Charge transfer with four strictly correlated electrons on 7 sites of a triangular lattice

A finite lattice model has four electrons, at most one per site. Along two unit vectors at 60°, the sites are A (0,0), B (1,0), C (2,0), D (1,1), E (2,1), F (0,2), G (1,2):

  A B C
     D E
    F G

The Coulomb pair energy 60/r is rounded to w = 60, 35, 30, 23 at squared distances r² = 1, 3, 4, 7. For 0 ≤ x ≤ 0.8 the mean occupations are ρ = A 0.9 − x, B 1 − x, C 0.8, D 0.7, E 0.2 + x, F 0.2 + x, G 0.2. A plan is a mixture of configurations (lists of occupied sites) with these means, and V(x) is the least mean repulsion of any plan.

The pair energies are
   B  C  D  E  F  G
A 60 30 35 23 30 23
B    60 60 35 35 30
C       60 60 30 35
D          60 60 60
E             35 60
F                60

Lower bounds. For a potential u on the sites, let c be the least of repulsion minus summed u over the 35 configurations. Averaging over a plan gives V(x) ≥ c + Σ u_i ρ_i(x), a line of slope u_E + u_F − u_A − u_B. Each u below is optimal at the stated x, and a configuration that attains c is in brackets.
1. At x = 0, u = (7, 67, 49, 67, 17, 7, 0) has c = 305 − 190 = 115 (ABCD) and Σuρ = 164.2 − 50x, so V ≥ 279.2 − 50x.
2. At x = 0.8, u = (0, 47, 67, 97, 72, 57, 67) has c = 243 − 231 = 12 (ACDG) and Σuρ = 207.7 + 82x, so V ≥ 219.7 + 82x.
3. Lines 1 and 2 cross at x ≈ 0.45, where u = (0, 60, 80, 110, 60, 37, 35) has c = 268 − 250 = 18 (ACDE) and Σuρ = 227.4 + 37x, so V ≥ 245.4 + 37x.
4. Lines 1 and 3 cross at x ≈ 0.39, where u = (0, 60, 55, 85, 35, 12, 10) has c = 273 − 180 = 93 (ABDE) and Σuρ = 174.9 − 13x, so V ≥ 267.9 − 13x.
5. Lines 2 and 3 cross at x ≈ 0.57, where u = (0, 47, 67, 97, 60, 37, 35) has c = 268 − 224 = 44 (ACDE) and Σuρ = 194.9 + 50x, so V ≥ 238.9 + 50x.
6. Lines 1 and 4 cross at x ≈ 0.31, where u = (2, 62, 57, 75, 25, 2, 0) has c = 305 − 196 = 109 (ABCD) and Σuρ = 167.3 − 37x, so V ≥ 276.3 − 37x.
7. Lines 1 and 6 cross at x ≈ 0.22, where u = (2, 62, 49, 67, 17, 2, 0) has c = 305 − 180 = 125 (ABCD) and Σuρ = 153.7 − 45x, so V ≥ 278.7 − 45x.

Upper bounds. At both ends, and wherever the highest line changes, a plan attains it:
x = 0: 0.4 ABCD + 0.2 ABCG + 0.2 ABDE + 0.1 ABCF + 0.1 BCDF costs 0.4·305 + 0.2·238 + 0.2·273 + 0.1·245 + 0.1·305 = 279.2.
Lines 1 and 7, x = 0.5/5 = 0.1: 0.3 ABCD + 0.2 ABCG + 0.2 ABDE + 0.1 ACDF + 0.1 BCDF + 0.1 BCEF costs 0.3·305 + 0.2·238 + 0.2·273 + 0.1·245 + 0.1·305 + 0.1·255 = 274.2.
Lines 7 and 6, x = 2.4/8 = 0.3: 0.3 BCEF + 0.2 ABDE + 0.2 ACDG + 0.1 ABCD + 0.1 ACDF + 0.1 BCDF costs 0.3·255 + 0.2·273 + 0.2·243 + 0.1·305 + 0.1·245 + 0.1·305 = 265.2.
Lines 6 and 4, x = 8.4/24 = 0.35: 0.3 BCEF + 0.2 ABDE + 0.2 ACDG + 0.15 BCDF + 0.1 ACDF + 0.05 ACDE costs 0.3·255 + 0.2·273 + 0.2·243 + 0.15·305 + 0.1·245 + 0.05·268 = 263.35.
Lines 4 and 3, x = 22.5/50 = 0.45: 0.3 BCEF + 0.2 ACDG + 0.2 BDEF + 0.15 ACDE + 0.1 ACDF + 0.05 BCDF costs 0.3·255 + 0.2·243 + 0.2·285 + 0.15·268 + 0.1·245 + 0.05·305 = 262.05.
Lines 3 and 5, x = 6.5/13 = 0.5: 0.3 BCEF + 0.2 ACDG + 0.2 BDEF + 0.1 ACDE + 0.1 ACDF + 0.1 CDEF costs 0.3·255 + 0.2·243 + 0.2·285 + 0.1·268 + 0.1·245 + 0.1·305 = 263.9.
Lines 5 and 2, x = 19.2/32 = 0.6: 0.3 CDEF + 0.2 ACDG + 0.2 BCEF + 0.2 BDEF + 0.1 ACEF costs 0.3·305 + 0.2·243 + 0.2·255 + 0.2·285 + 0.1·208 = 268.9.
x = 0.8: 0.7 CDEF + 0.2 BEFG + 0.1 ACEF costs 0.7·305 + 0.2·255 + 0.1·208 = 285.3.
Mixing neighbouring plans attains it in between, so V is exact throughout. Its greatest sag below its end-to-end chord is 20.58, and relative to that the largest gap was 26% with 2 lines, 15% with 3, 5.2% with 4 or 5 and 3.0% with 6.

At a kink two potentials are optimal, so their difference stops a combination of counts n from fluctuating:
x | slope | in every optimal plan
0.1 | −50 → −45 | n(ABF) = 2
0.3 | −45 → −37 | n(CDE) = 2
0.35 | −37 → −13 | n(ABC) = 2
0.45 | −13 → 37 | n(AB) = 1
0.5 | 37 → 50 | n(BCD) = 2
0.6 | 50 → 82 | 8n(G) + 5n(F) + 3n(E) = 8, and also n(EG) = 1
For any bias b between −13 and 37, V(x) − bx is least at x = 0.45.